A ground-state bootstrap for a spin-½ chain with XXZ, ZXX, XYY, YYX and X terms

Each site n ∈ ℤ has a spin ½, with Pauli matrices Xₙ, Yₙ, Zₙ, and

H = Σₙ [XₙXₙ₊₁Zₙ₊₂ + ZₙXₙ₊₁Xₙ₊₂ − 0.75 (XₙYₙ₊₁Yₙ₊₂ + YₙYₙ₊₁Xₙ₊₂) − Xₙ].

Without a trial state, bound ⟨XₙXₙ₊₂⟩ and the energy per site, e, in every translation-invariant ground state.

Bounds are rounded outwards (lower ones down, upper ones up). Widths and percentages come from the printed bounds.

A ground state is stationary and no local operator A can lower its energy, so ⟨[H, A]⟩ = 0 and ⟨A†[H, A]⟩ ≥ 0. Here

[H, Xₙ] = 2i(Xₙ₋₂Xₙ₋₁Yₙ + 0.75Xₙ₋₂Yₙ₋₁Zₙ + 0.75Xₙ₋₁ZₙYₙ₊₁ + 0.75Yₙ₋₁ZₙXₙ₊₁ + YₙXₙ₊₁Xₙ₊₂ + 0.75ZₙYₙ₊₁Xₙ₊₂),
[H, Yₙ] = 2i(−Zₙ − Xₙ₋₂Xₙ₋₁Xₙ − 0.75Yₙ₋₂Yₙ₋₁Zₙ + Zₙ₋₂Xₙ₋₁Zₙ + Xₙ₋₁ZₙZₙ₊₁ + Zₙ₋₁ZₙXₙ₊₁ − XₙXₙ₊₁Xₙ₊₂ + ZₙXₙ₊₁Zₙ₊₂ − 0.75ZₙYₙ₊₁Yₙ₊₂),
[H, Zₙ] = 2i(Yₙ − 0.75Xₙ₋₂Yₙ₋₁Xₙ + 0.75Yₙ₋₂Yₙ₋₁Yₙ − Zₙ₋₂Xₙ₋₁Yₙ − 0.75Xₙ₋₁XₙYₙ₊₁ − Xₙ₋₁YₙZₙ₊₁ − 0.75Yₙ₋₁XₙXₙ₊₁ − Zₙ₋₁YₙXₙ₊₁ − 0.75XₙYₙ₊₁Xₙ₊₂ − YₙXₙ₊₁Zₙ₊₂ + 0.75YₙYₙ₊₁Yₙ₊₂).

A semidefinite program over locally translation-invariant density matrices on four spins gives only ⟨XₙXₙ₊₂⟩ ≥ −1. Each line adds one equation, or the real part of one inequality, rescaled and with its strings translated to the origin. It was picked for its gain and brevity, from up to 12 violated ones tried at that step. Its value at the previous optimum and the program's new bound follow. Any last steps that gained almost nothing are left out.
- A = Y₁ + iZ₁: ⟨2X₁ + 2X₁Z₂ − 3Y₁Y₂ + 2Z₁X₂ + 2X₁Z₃ + 2Z₁X₃ − 5X₁X₂Z₃ + 3X₁Y₂Y₃ + 3Y₁Y₂X₃ − 5Z₁X₂X₃⟩ ≥ 2 (was 0.00), and now ⟨XₙXₙ₊₂⟩ ≥ −0.981.
- A = Z₁Y₂: ⟨3X₁X₂ − 4Y₁Y₂ − 4Z₁X₂ + 4Z₁Z₂ + 3X₁X₃ − 3Y₁Y₃ + 3X₁Y₂X₃Y₄ − 3Y₁Y₂Y₃Y₄ + 4Z₁X₂X₃X₄ + 4Z₁X₂Y₃Y₄ − 4Z₁Z₂X₃Z₄ + 3Z₁Z₂Y₃Y₄⟩ = 0 (was −6.73), and now ⟨XₙXₙ₊₂⟩ ≥ −0.967.

Starting afresh from e ≤ 2.368:
- A = Z₁Y₂: ⟨4X₁ − 2X₁X₂Z₃ + 6X₁Y₂Y₃ + 3Y₁Y₂X₃ − 6Z₁X₂X₃⟩ ≥ 0 (was −10.65), and now e ≤ 0.687.
- A = Y₁Z₂: ⟨4X₁ − 6X₁X₂Z₃ + 3X₁Y₂Y₃ + 6Y₁Y₂X₃ − 2Z₁X₂X₃⟩ ≥ 0 (was −5.04), and now e ≤ 0.366.
- A = X₁ − 3iY₁: ⟨36X₁ − 48X₁X₂ − 112X₁X₂Z₃ + 33X₁Y₂Y₃ + 33Y₁Y₂X₃ − 112Z₁X₂X₃⟩ ≥ 0 (was −80.38), and now e ≤ 0.182.
The short conditions tried left ⟨XₙXₙ₊₂⟩ ≤ 1 almost or wholly unchanged.

The state may be averaged over complex conjugation and over the Pauli strings that commute with H, which settles many equations. With the remaining ones that fit the window (for single strings A within it), and the inequalities of all A on k adjacent spins, the bounds are as follows. Widths are those of e, relative to the estimate |e| ≈ 2.19254 from the trial state below.

spins | k | equations | ⟨XₙXₙ₊₂⟩ | e | width / |e| | time
3 | 1 | 1 | −0.988 to 0.989 | −2.934 to 0.297 | 147% | 0.06 s
4 | 2 | 5 | −0.705 to 0.697 | −2.368 to −0.116 | 103% | 0.1 s
5 | 3 | 22 | −0.263 to 0.516 | −2.2280 to −0.830 | 64% | 2 s
6 | 3 | 92 | −0.172 to 0.468 | −2.210 to −0.881 | 61% | 30 s

A matrix-product state of bond dimension 32 has ⟨XₙXₙ₊₂⟩ = 0.4348 and proves e ≤ −2.19254. On five spins:

conditions | ⟨XₙXₙ₊₂⟩
equations only | −0.935 to 0.718
equations, k = 1 | −0.825 to 0.707
equations, k = 2 | −0.564 to 0.620
equations, k = 3 | −0.263 to 0.516
e ≤ −2.19254 only | 0.206 to 0.551
equations, k = 3, e ≤ −2.19254 | 0.317 to 0.451

The interval from commutators, of width 0.779, is 2.3 times wider than the one from the trial energy, of width 0.345. On five spins positivity alone gives e ≥ −2.2343, and commutators raise that to −2.2280, closing about 15% of its gap to −2.19254. Without a trial state, the best bounds are −0.172 ≤ ⟨XₙXₙ₊₂⟩ ≤ 0.468 and −2.210 ≤ e ≤ −0.881. They come from the first table's row for six spins. The programs' certificates are not printed.